The anatomy of a DQG certificate for phosphorane (PH₅) with P–H1 at 2.9 Å, (10e, 9o)

The model geometry is D3h, with these bond lengths in Å: P–H1, P–H2, P–H4 1.43; P–H3, P–H5 1.49. From there P–H1 is set to 2.9 Å, the pieces moving rigidly. H is the Coulomb Hamiltonian of 10 electrons in the 9 natural orbitals of a ¹A₁ CASSCF/cc-pVDZ solution, with 5 inner orbitals (3 a₁, 1 b₁, 1 b₂) kept full. This finite model is defined by its integrals in double precision, and its lower bounds say nothing about the continuum.

Orbitals (C2v labels; main atomic weights):
1 (a₁): σ(P–H); P 3s 61%, H3/H5 1s 24%
2 (b₂): σ(P–H3, P–H5); P 3p 54%, H3/H5 1s 45%
3 (b₁): σ(P–H2, P–H4); H2/H4 1s 51%, P 3p 47%
4 (a₁): σ(P–H2, P–H4); P 3p 45%, H2/H4 1s 39%
5 (a₁): mixed; H1 1s 54%, H3/H5 1s 23%
6 (a₁): σ*(P–H1); H1 1s 45%, H3/H5 1s 24%
7 (a₁): σ*(P–H2, P–H4); H2/H4 1s 45%, P 3s 25%
8 (b₂): σ*(P–H3, P–H5); H3/H5 1s 54%, P 3p 45%
9 (b₁): σ*(P–H2, P–H4); P 3p 50%, H2/H4 1s 49%

The determinant Φ with occupations |222220000⟩ lies at −343.3576 hartree. E is H's lowest singlet eigenvalue, in millihartree (mEh) from there, and −E will be called the correlation energy. Which spin and symmetry blocks of the D, Q and G conditions carry the lower bound, and which squares hold its slack?

Energy bounds are rounded outwards (lower ones down, upper ones up). The gaps and percentages that follow come from the printed numbers, except the channels' shares in Φ and Ψ, which are rounded to add up to 100%.

⟨H⟩ is linear in the one- and two-electron density matrices (the moments), so its minimum under conditions that every state obeys is a lower bound, here certified in interval arithmetic. The minimizing moments are called the optimum. With annihilators a, occupations n = a†a and their total N, ⟨B†B⟩ ≥ 0 for any linear combination B of monomials aa (D), a†a† (Q) or a†a (G). For aaa (T1) or a†aa (T2), the three-electron terms cancel in ⟨B†B + BB†⟩ ≥ 0. T2′ is ⟨B†B + CC†⟩ ≥ 0, where C is of type a†aa and B adds single annihilators to it. The moments are spin-invariant, and obey the sum rules ⟨X(N − 10)⟩ = ⟨XS_z⟩ = 0 for X = 1 or a†a. So the 10 electrons form 15 singlet and 30 triplet pairs, and the 8 holes 10 and 18. The singlet operators are P(p,q) = (a_p↑a_q↓ + a_q↑a_p↓)/√2, P(p,p) = a_p↑a_p↓ and C(p,q) = (a†_p↑a_q↑ + a†_p↓a_q↓)/√2, and the triplets are represented by R(p,q) = a_p↑a_q↑ and M(p,q) = a†_p↑a_q↓. Each condition thus splits into a singlet and a triplet channel, which are matrices with a row for each operator.

Full CI (1,436 ¹A₁ functions) gives a state Ψ with the leading weights |222220000⟩ 0.703, |222202000⟩ 0.251, |212211010⟩ 0.0069, |221120101⟩ 0.0059, |220220002⟩ 0.0025, |222020200⟩ 0.0023 and occupations 1.990, 1.978, 1.976, 1.974, 1.470, 0.536, 0.030, 0.025, 0.023. Ψ proves E ≤ −149.407 and is numerically exact, so a lower bound's gap to that is its own slack. DQG gives E ≥ −172.0 in 0.5 s, a gap of 22.593 mEh, or 15% of the correlation energy.

The multipliers found write H − L = Σ w B†B, with L the bound and w ≥ 0 in mEh, up to the sum rules and the spin average. So in Φ the squares add up to −L = 172 mEh. These are the largest, with the leading terms of each normalized B (all such details are uncertified).
block | terms of B that annihilate Φ | its other terms | w | ⟨B†B⟩ in Φ | product
G singlet A₁ | 0.44 C(5,6) + 0.41 C(2,8) + 0.37 C(6,6) + … | 0.36 C(5,5) + 0.26 C(6,5) − 0.13 C(2,2) − 0.12 C(3,3) − 0.07 C(4,4) + … | 423 | 0.071 | 30.0
Q singlet A₁ | 0.65 P†(5,6) + 0.58 P†(5,5) + 0.23 P†(1,5) + … | 0.35 P†(6,6) + … | 213 | 0.12 | 25.6
G singlet A₁ | 0.51 C(2,8) − 0.36 C(1,7) + 0.26 C(9,9) + … | 0.26 C(3,3) − 0.24 C(5,5) − 0.15 C(2,2) + 0.13 C(4,4) − 0.12 C(6,5) + … | 608 | 0.028 | 17.0
Q singlet A₁ | 0.76 P†(1,1) + 0.35 P†(3,3) + 0.31 P†(2,2) + … | 0.12 P†(6,6) + 0.09 P†(9,9) + 0.07 P†(8,8) + 0.06 P†(7,7) + … | 331 | 0.029 | 9.60
That is 48% of the sum.

In Ψ they add up to the gap, and the bound would be exact if every B annihilated Ψ. These are the largest there.
block | terms of B that annihilate Φ | its other terms | w | ⟨B†B⟩ in Ψ | product
G singlet B₂ | 0.44 C(1,2) − 0.35 C(6,8) + 0.35 C(2,6) + … | 0.06 C(8,5) + 0.05 C(6,2) − 0.04 C(8,4) + 0.02 C(7,2) + … | 696 | 0.0024 | 1.67
G singlet A₁ | 0.51 C(2,8) − 0.36 C(1,7) + 0.26 C(9,9) + … | 0.26 C(3,3) − 0.24 C(5,5) − 0.15 C(2,2) + 0.13 C(4,4) − 0.12 C(6,5) + … | 608 | 0.0018 | 1.09
G singlet B₁ | 0.55 C(7,9) + 0.43 C(1,3) − 0.39 C(4,3) + … | −0.03 C(9,4) + 0.03 C(7,3) − 0.01 C(6,3) − 0.01 C(9,1) | 732 | 0.0014 | 1.02
G triplet A₁ | 0.64 M(3,9) + 0.44 M(1,7) − 0.40 M(4,7) + … | 0.08 M(7,4) − 0.07 M(9,3) + 0.04 M(8,2) − 0.03 M(6,4) − 0.03 M(7,1) + … | 533 | 0.0019 | 1.01
That is 21% of the sum.

Each channel's share of those two sums, over all its squares before rounding, and the bound without it:
channel | rows | in Φ | in Ψ | E ≥ without it | factor on the gap
D singlet | 45 | 7% | 10% | −174.7 | ×1.12
D triplet | 36 | < 1% | < 1% | −172.0 | ×1.00
Q singlet | 45 | 34% | 16% | −185.1 | ×1.58
Q triplet | 36 | < 1% | 5% | −173.4 | ×1.06
G singlet | 81 | 47% | 44% | −276.3 | ×5.62
G triplet | 81 | 12% | 25% | −181.4 | ×1.42

Without the G singlet, the optimum violates G, for example on orbitals 2 [σ(P–H3, P–H5)], 5 [mixed], 6 [σ*(P–H1)] and 8 [σ*(P–H3, P–H5)]. Take B₁ = a†₆↑a₅↑, B₂ = a†₅↓a₆↓ and B₃ = a†₂↑a₈↑.
rounded mean of | Ψ | optimum
B₁†B₁ = n₅↑(1−n₆↑) = n₅↑ − n₅↑n₆↑ | 0.728 | 0.691
B₂†B₂ = (1−n₅↓)n₆↓ = n₆↓ − n₅↓n₆↓ | 0.261 | 0.268
B₃†B₃ = (1−n₂↑)n₈↑ = n₈↑ − n₂↑n₈↑ | 0.006 | 0.035
B₁†B₂ = a†₅↑a₆↑a†₅↓a₆↓ = a†₅↑a†₅↓a₆↓a₆↑ | −0.431 | −0.382
B₁†B₃ = a†₅↑a₆↑a†₂↑a₈↑ = −a†₂↑a†₅↑a₈↑a₆↑ | 0.022 | 0.140
B₂†B₃ = a†₆↓a₅↓a†₂↑a₈↑ = −a†₂↑a†₆↓a₈↑a₅↓ | −0.014 | 0.019
For B = B₁ + B₂ − 2B₃, the last column gives ⟨B†B⟩ = 0.691 + 0.268 + 4×0.035 − 2×0.382 − 4×0.140 − 4×0.019 = −0.301, against 0.119 in Ψ.

Without the Q singlet, the optimum violates Q, for example on orbitals 4 [σ(P–H2, P–H4)], 5 [mixed] and 6 [σ*(P–H1)]. Take B₁ = a†₆↑a†₆↓, B₂ = a†₅↑a†₅↓ and B₃ = a†₄↑a†₄↓.
rounded mean of | Ψ | optimum
B₁†B₁ = (1−n₆↑)(1−n₆↓) = 1 − n₆↑ − n₆↓ + n₆↑n₆↓ | 0.725 | 0.683
B₂†B₂ = (1−n₅↑)(1−n₅↓) = 1 − n₅↑ − n₅↓ + n₅↑n₅↓ | 0.259 | 0.236
B₃†B₃ = (1−n₄↑)(1−n₄↓) = 1 − n₄↑ − n₄↓ + n₄↑n₄↓ | 0.005 | 0.002
B₁†B₂ = a₆↓a₆↑a†₅↑a†₅↓ = a†₅↑a†₅↓a₆↓a₆↑ | −0.431 | −0.414
B₁†B₃ = a₆↓a₆↑a†₄↑a†₄↓ = a†₄↑a†₄↓a₆↓a₆↑ | −0.009 | −0.081
B₂†B₃ = a₅↓a₅↑a†₄↑a†₄↓ = a†₄↑a†₄↓a₅↓a₅↑ | 0.005 | −0.050
For B = B₁ + B₂ + B₃, the last column gives ⟨B†B⟩ = 0.683 + 0.236 + 0.002 − 2×0.414 − 2×0.081 − 2×0.050 = −0.169, against 0.119 in Ψ.

Without the G triplet, the optimum violates G, for example on orbital 9 [σ*(P–H2, P–H4)]. For B = a†₉↑a₉↓, B†B = (1−n₉↑)n₉↓ = n₉↓ − n₉↑n₉↓ has the mean 0.006 in Ψ, but −0.003 in that optimum.

Without the D singlet, the optimum violates D, for example on orbitals 5 [mixed], 6 [σ*(P–H1)] and 8 [σ*(P–H3, P–H5)]. Take B₁ = a₆↓a₅↑, B₂ = a₆↑a₅↓ and B₃ = a₈↓a₈↑.
rounded mean of | Ψ | optimum
B₁†B₁ = n₅↑n₆↓ | 0.006 | 0.015
B₂†B₂ = n₅↓n₆↑ | 0.006 | 0.015
B₃†B₃ = n₈↑n₈↓ | 0.005 | 0.011
B₁†B₂ = a†₅↑a†₆↓a₆↑a₅↓ | 0.001 | 0.001
B₁†B₃ = a†₅↑a†₆↓a₈↓a₈↑ | 0.000 | 0.016
B₂†B₃ = a†₅↓a†₆↑a₈↓a₈↑ | 0.000 | −0.016
For B = B₁ − B₂ − B₃, the last column gives ⟨B†B⟩ = 0.015 + 0.015 + 0.011 − 2×0.001 − 2×0.016 − 2×0.016 = −0.025, against 0.015 in Ψ.

Without the Q triplet, the optimum violates Q, for example on orbitals 1 [σ(P–H)], 4 [σ(P–H2, P–H4)], 5 [mixed] and 6 [σ*(P–H1)]. Take B₁ = a†₁↑a†₄↑ and B₂ = a†₅↑a†₆↑.
rounded mean of | Ψ | optimum
B₁†B₁ = (1−n₁↑)(1−n₄↑) = 1 − n₁↑ − n₄↑ + n₁↑n₄↑ | 0.000 | 0.005
B₂†B₂ = (1−n₅↑)(1−n₆↑) = 1 − n₅↑ − n₆↑ + n₅↑n₆↑ | 0.005 | 0.003
B₁†B₂ = a₄↑a₁↑a†₅↑a†₆↑ = a†₅↑a†₆↑a₄↑a₁↑ | 0.000 | −0.008
In the last column the cross term's size exceeds the Cauchy–Schwarz limit √(0.005×0.003) = 0.004. For B = B₁ + B₂, ⟨B†B⟩ = 0.005 + 0.003 − 2×0.008 = −0.008, against 0.005 in Ψ.

Dropping a single symmetry block of G gives these lower bounds, and factors on the gap.
symmetry | rows | singlet | triplet
A₁ | 33 | −257.0 (×4.76) | −179.6 (×1.34)
A₂ | 8 | −172.3 (×1.01) | −172.0 (×1.00)
B₁ | 20 | −179.4 (×1.33) | −173.4 (×1.06)
B₂ | 20 | −177.5 (×1.24) | −173.7 (×1.08)

Adding three-index channels to DQG, one at a time:
added | rows | E ≥ | gap closed | seconds
T1 doublet | 240 | −157.49 | 64% | 1.3
T1 quartet | 84 | −167.82 | 19% | 0.8
T2′ doublet | 738 | −149.827 | 98% | 6.9
T2′ quartet | 324 | −158.81 | 58% | 1.4
all four | 1386 | −149.824 | 98% | 8.4